Weighted cluster bounds for the t–Jz model on the distorted diamond chain at n = 1/2

Spin-½ electrons move on an infinite one-dimensional lattice with sites A, B and C in each cell, and the operators c are projected so that no site is doubly occupied. Each cell's bonds, with the far end's cell offset in brackets, are of two types:
  α (strong sides): A–B, C–A(1), with t = 1, Jz = 0.2
  β (weak sides): A–C, B–A(1), with t = 0.3, Jz = 0.02
Coordination numbers are 4 for A, and 2 for B and C.

  H = Σ_bonds [−t T_ij + Jz(Sᶻ_i Sᶻ_j − (1/4) n_i n_j)],

with T_ij = Σ_σ (c†_iσ c_jσ + h.c.), n_i = n_i↑ + n_i↓ and S_i the spin at i. There are n = 1/2 electrons per site, or 3/2 per cell, with any magnetization, and e is the ground-state energy per site. How well do clusters of 2 to 10 sites bound e from below?

Bounds are rounded outwards (lower ones down, upper ones up). Unless stated otherwise, gaps and percentages come from the printed numbers.

Single bonds. First write H as a sum of two-site operators h.
  α, 2 per cell (1 = A, 2 = B): h = −T_12 + 0.2 Sᶻ_1 Sᶻ_2 − 0.05 n_1 n_2. With N = 0 to 2 electrons the lowest levels are 0, −1 and −0.1.
  β, 2 per cell (1 = A, 2 = C): h = −0.3 T_12 + 0.02 Sᶻ_1 Sᶻ_2 − 0.005 n_1 n_2. The levels are 0, −0.3 and −0.01.
The minima add, so e ≥ [2 × (−1) + 2 × (−0.3)]/3 ≥ −0.8667.

Upper bounds come from trial states. Uncorrelated sites, filled at random, have energy −11/1200. A Fermi sea with one fixed spin direction on each site (a net spin of 0.25 per site) gives e ≤ −0.48727. Matrix-product states of bond dimension 16, 40 and 100 give e ≤ −0.52563, −0.52678 and −0.52700. A gap is the distance from a lower bound to −0.52700, relative to the energy −11/1200 + 0.52700 ≈ 0.51783 gained over the uncorrelated sites.

Anderson's clusters. Averaging a ground state over the lattice's symmetries keeps its energy and gives equivalent terms equal means. The equivalent sites are B ~ C. So if a cluster operator h has the same total coefficient, for each type of term, as one cell of H − μ Σ n_i, then 3e − 1.5μ = ⟨h⟩, which is at least the lowest level λ of h over all sectors of particle number and Sᶻ. Each bound has its own best μ, and a cluster's means refer to a mixture of the lowest states of h with the right density. The table gives the lower bound on e when each total is shared equally, and when the shares are optimized. Sites are named by position, so B1 is site B of cell 1.
row | sites | shape | bonds | largest sector | equal weights | optimized | gap | seconds
(a) | A0 B0 C0 | path | 1α 1β | 6 | −0.69905 | −0.69903 | 33% | <0.1
(b) | A0 B0 A1 | path | 1α 1β | 6 | −0.69907 | −0.69907 | 33% | <0.1
(c) | A0 B0 C0 A1 | 4-ring | 2α 2β | 12 | −0.69899 | −0.69899 | 33% | <0.1
(d) | A0 B0 C0 A1 B1 | 4-ring, one dangling site | 3α 2β | 30 | −0.58503 | −0.55929 | 6.2% | 0.3
(e) | C0 A1 B1 C1 A2 B2 | 4-ring, two dangling sites | 4α 2β | 90 | −0.55573 | −0.55320 | 5.1% | 0.2
(f) | A0 B0 C0 A1 B1 C1 | 4-ring, two dangling sites | 3α 3β | 90 | −0.58920 | −0.54765 | 4.0% | 0.7
(g) | A0 B0 C0 A1 B1 C1 A2 | two 4-rings | 4α 4β | 210 | −0.60046 | −0.54326 | 3.1% | 0.7
(h) | A0 B0 C0 A1 B1 C1 A2 B2 | two 4-rings, one dangling site | 5α 4β | 560 | −0.56773 | −0.54032 | 2.6% | 6
(i) | C0 A1 B1 C1 A2 B2 C2 A3 B3 | two 4-rings, two dangling sites | 6α 4β | 1680 | −0.53924 | −0.53529 | 1.6% | 5
(j) | A0 B0 C0 A1 B1 C1 A2 B2 C2 | two 4-rings, two dangling sites | 5α 5β | 1680 | −0.56329 | −0.53692 | 1.9% | 18
(k) | A0 B0 C0 A1 B1 C1 A2 B2 C2 A3 | three 4-rings | 6α 6β | 4200 | −0.57906 | −0.53549 | 1.6% | 26
With equal weights (f), (g), (h), (j) and (k) each lose to some smaller cluster. Optimized, (i) with 9 sites beats every equal-weight row.

Number the sites as listed, from 1. Row (d) has bonds α 12 34 45, β 13 24. Its optimized weights, at μ = 0.03, round to
  h = −0.19 T_12 − 1.01 T_34 − 0.8 T_45 − 0.16 T_13 − 0.44 T_24 + 0.24 Sᶻ_1 Sᶻ_2 − 0.36 Sᶻ_3 Sᶻ_4 + 0.52 Sᶻ_4 Sᶻ_5 + 0.2 Sᶻ_1 Sᶻ_3 − 0.16 Sᶻ_2 Sᶻ_4 − 0.05 n_1 n_2 − 0.29 n_3 n_4 + 0.24 n_4 n_5 − 0.11 n_1 n_3 + 0.1 n_2 n_4 + 0.04 n_1 − 0.07 n_4 − 0.09 n_2 + 0.11 n_3 − 0.08 n_5.
With 0, 1, 2, … electrons the lowest levels are about 0.00, −1.40, −1.722, −1.724, −1.64, −0.57. The proved minimum gives e ≥ [−1.72355 + 0.03 × 1.5]/3 ≥ −0.55952. A separate certificate, not shown, has less rounded coefficients, and its own minimum over all particle numbers gives −0.55929.

Row (e) has bonds α 12 23 45 56, β 24 35. Its optimized weights, at μ = 0, round to
  h = −0.78(T_12 + T_56)/2 − 1.22(T_23 + T_45)/2 − 0.6(T_24 + T_35)/2 + 0.69(Sᶻ_1 Sᶻ_2 + Sᶻ_5 Sᶻ_6)/2 − 0.29(Sᶻ_2 Sᶻ_3 + Sᶻ_4 Sᶻ_5)/2 + 0.04(Sᶻ_2 Sᶻ_4 + Sᶻ_3 Sᶻ_5)/2 + 0.34(n_1 n_2 + n_5 n_6)/2 − 0.44(n_2 n_3 + n_4 n_5)/2 − 0.01(n_2 n_4 + n_3 n_5)/2 − 0.1(n_1 + n_6)/2 + 0.1(n_3 + n_4)/2.
The levels are about 0.00, −0.97, −1.58, −1.660, −1.58, −1.16, −0.37. The proved minimum gives e ≥ −1.65959/3 ≥ −0.55320.

Row (f) has bonds α 12 34 45, β 13 24 46. Its optimized weights, at μ = 0.01, round to
  h = −0.14 T_12 − 1.03 T_34 − 0.83 T_45 − 0.13 T_13 − 0.28 T_24 − 0.19 T_46 + 0.31 Sᶻ_1 Sᶻ_2 + 0.04 Sᶻ_3 Sᶻ_4 + 0.05 Sᶻ_4 Sᶻ_5 + 0.13 Sᶻ_1 Sᶻ_3 − 0.06 Sᶻ_2 Sᶻ_4 − 0.03 Sᶻ_4 Sᶻ_6 − 0.18 n_1 n_2 − 0.18 n_3 n_4 + 0.26 n_4 n_5 − 0.27 n_1 n_3 + 0.09 n_2 n_4 + 0.17 n_4 n_6 + 0.24 n_1 − 0.25 n_4 + 0.03 n_2 + 0.2 n_3 − 0.16 n_5 − 0.09 n_6.
The levels are about 0.00, −1.48, −1.656, −1.658, −1.660, −1.619, −0.28. The proved minimum gives e ≥ [−1.65991 + 0.01 × 1.5]/3 ≥ −0.54831. A separate certificate with less rounded coefficients gives −0.54765.

Row (i) has bonds α 12 23 45 56 78 89, β 24 35 57 68. In its certificate, at μ = 0.01, h is the sum over rows of the coefficient times the average of the operators.
operators | equal share | mean at equal shares (uncertified) | optimized coefficient, rounded
T_ij on α bonds, total −2:
  T_12, T_89 | 1/3 | 0.71 | −0.33
  T_23, T_78 | 1/3 | 0.66 | −0.49
  T_45, T_56 | 1/3 | 0.65 | −1.18
T_ij on β bonds, total −0.6:
  T_24, T_68 | 1/2 | 0.42 | −0.22
  T_35, T_57 | 1/2 | 0.38 | −0.38
Sᶻ_i Sᶻ_j on α bonds, total 0.4:
  Sᶻ_1 Sᶻ_2, Sᶻ_8 Sᶻ_9 | 1/3 | −0.02 | 0.21
  Sᶻ_2 Sᶻ_3, Sᶻ_7 Sᶻ_8 | 1/3 | −0.03 | −0.03
  Sᶻ_4 Sᶻ_5, Sᶻ_5 Sᶻ_6 | 1/3 | −0.02 | 0.22
n_i n_j on α bonds, total −0.1:
  n_1 n_2, n_8 n_9 | 1/3 | 0.14 | 0.04
  n_2 n_3, n_7 n_8 | 1/3 | 0.15 | −0.18
  n_4 n_5, n_5 n_6 | 1/3 | 0.15 | 0.04
Sᶻ_i Sᶻ_j on β bonds, total 0.04:
  Sᶻ_2 Sᶻ_4, Sᶻ_6 Sᶻ_8 | 1/2 | −0.03 | −0.03
  Sᶻ_3 Sᶻ_5, Sᶻ_5 Sᶻ_7 | 1/2 | −0.02 | 0.07
n_i n_j on β bonds, total −0.01:
  n_2 n_4, n_6 n_8 | 1/2 | 0.22 | −0.08
  n_3 n_5, n_5 n_7 | 1/2 | 0.23 | 0.07
n_i on A, total −0.01:
  n_2, n_8 | 2/3 | 0.51 | 0.08
  n_5 | 1/3 | 0.50 | −0.09
n_i on B and C, total −0.02:
  n_1, n_9 | 1/3 | 0.51 | −0.01
  n_3, n_7 | 1/3 | 0.50 | 0.01
  n_4, n_6 | 1/3 | 0.49 | −0.02
The levels are about 0.00, −0.94, −1.29, −1.54, −1.621, −1.621, −1.57, −1.34, −1.11, −0.28. The proved minimum gives e ≥ [−1.62103 + 0.01 × 1.5]/3 ≥ −0.53535. A separate certificate with less rounded coefficients gives −0.53529. Equal weights let ⟨T_12⟩ exceed ⟨T_45⟩ by 0.06, and the optimum brings both to about 0.68.

Reweighting (i) gains 0.00395, or 32% of its gap at equal weights. By the unrounded bounds of separate runs, reweighting only T_ij gives 91% of that gain, only Sᶻ_i Sᶻ_j gives 18%, only n_i gives 2% and only n_i n_j gives 1%. Reweighting all but T_ij gives 53%, all but Sᶻ_i Sᶻ_j gives 98%, all but n_i gives 98% and all but n_i n_j gives 98%.

The gap 0.00829 of (i) splits among the terms of H by the difference of their uncertified means:
term | coefficient per site | mean in the bound | in the best trial state | part of the gap
T_ij on α bonds | −2/3 | 0.6818 | 0.6854 | −0.0024
T_ij on β bonds | −0.2 | 0.3569 | 0.3039 | 0.0106
Four smaller terms, not listed, make up 0.0001.

Result: −0.53529 ≤ e ≤ −0.52700, a gap of 1.6%. The lower bound comes from the separate certificate for row (i). The best mean-field energy found, −0.48727, is too high by 0.03973 to 0.04802.